A spin-3 Bose gas with collision energies 0, 1, 9, 5: bounds for all particle numbers

N bosons of spin f = 3 share one spatial mode, so each has 7 states. With n_F the number of pairs of total spin F = 0, 2, 4, 6,
H = n₂ + 9 n₄ + 5 n₆.
Bound the ground-state energy E_N for every N, and the energy per pair e = lim 2E_N/N².

Bounds are rounded outwards (lower ones down, upper ones up). Gaps and percentages come from the printed numbers.

The energy per pair is linear in the fractions x_F of pairs with each F, and any condensate bounds it from above. In one Zeeman state the x_F are squared Clebsch–Gordan coefficients, and the energies are about 5 for |3⟩, 6.818 for |2⟩, 4.896 for |1⟩ and 4.459 for |0⟩. The lowest has x = (1/7, 4/21, 18/77, 100/231). Among all superpositions of two Zeeman states, the following have the two lowest interior minima. The state √p |3⟩ + √(1 − p) |−3⟩ has 5 p² + 5 (1 − p)² + (766/231) p(1 − p), which is 769/231 ≤ 3.330 at p = 1/2. The state √p |1⟩ + √(1 − p) |−1⟩ has (377/77) p² + (377/77) (1 − p)² + (426/77) p(1 − p), which is 295/77 ≤ 3.832 at p = 1/2. A search over all 7 amplitudes finds nothing below the best of these, so e ≤ 3.330, with x ≈ (0.143, 0.298, 0.058, 0.501).

For k = 1, …, 6, the rank-k multipole's square, N + 2 Σ R_k(F) n_F with the 6j symbol R_k(F) = 7{3 3 F; 3 3 k}, isn't negative. So G_k = Σ R_k(F) x_F ≥ −1/(N − 1), which tends to 0. Minimizing over the x_F under such conditions bounds e from below. Start from e ≥ 0 at x₀ = 1, and each time impose the violated one that gains most.
1. G₁ = (−12 x₀ − 9 x₂ − 2 x₄ + 9 x₆)/12 is −1 there. Imposing G₁ ≥ 0 gives e ≥ 2.857, at x₀ = 3/7 and x₆ = 4/7. In its place, G₃ (which was −1.0) would give 0.857 and G₅ (which was −1.0) would give 0.705.
2. G₃ = (−6 x₀ + x₂ + x₄ + x₆)/6 is −1/3 there. Imposing G₃ ≥ 0 gives e ≥ 2.952, at x₀ = 1/7, x₂ = 1/3 and x₆ = 11/21. In its place, G₅ (which was −0.42) would give 2.952.
All 6 now hold. As Σ x_F = 1,
x₂ + 9 x₄ + 5 x₆ = 62/21 + (8/3) G₁ + (2/7) G₃ + (58/9) x₄,
so for every N, (62/21) N(N − 1) − (62/21) N ≤ 2E_N ≤ (769/231) N(N − 1).

Unrounded, the best condensate has G₁ = 0, G₂ ≈ 0.42, G₃ = 0, G₄ ≈ 0.045, G₅ = 0, G₆ ≈ 0.27. With its energy rounded up to 3.330, the excess of 0.378 over 2.952 comes from the certificate's terms (multiplier times value in the unrounded state), led by (58/9)·0.0584 for x₄ (100%).

Any q of the bosons have at least the q-particle ground energy, so that energy per pair also bounds e. It can be taken for the plain H, or after subtracting the best multiples of the G_k.
q | levels | e ≥, plain | e ≥, with G_k | gap | time
2 | 4 | 0.000 | 2.952 | 18% | <1 ms
3 | 8 | 2.003 | 3.052 | 13% | 70 ms
4 | 18 | 2.003 | 3.098 | 11% | 0.1 s
6 | 58 | 2.507 | 3.158 | 8.3% | 0.2 s
8 | 151 | 2.735 | 3.209 | 5.9% | 0.3 s
12 | 676 | 2.948 | 3.245 | 4.1% | 1 s
Gaps are shares of 151/28 − 3.330, the gain over the mean pair energy. So 3.245 ≤ e ≤ 3.330, with the lower bound from the row q = 12, whose own certificate isn't printed. With the energy capped at that upper bound, the linear program proves that the optimal condensate has 0.111 ≤ x₀ and a spin per boson, √(12 G₁), of at most 1.29.

At finite N, the bounds on E_N are:
N | ≥ (same certificate) | ≥ (linear program at this N) | ≤ (diagonalization) | ≤ (condensate)
8 | 70.8 | 70.8 | 76.7 | 93.3
9 | 93.0 | 93.0 | 103.2 | 119.9
12 | 177.1 | 177.1 | 194.6 | 219.8
16 | 330.6 | 330.6 | 365.9 | 399.5
24 | 779.4 | 779.4 | 868.2 | 918.9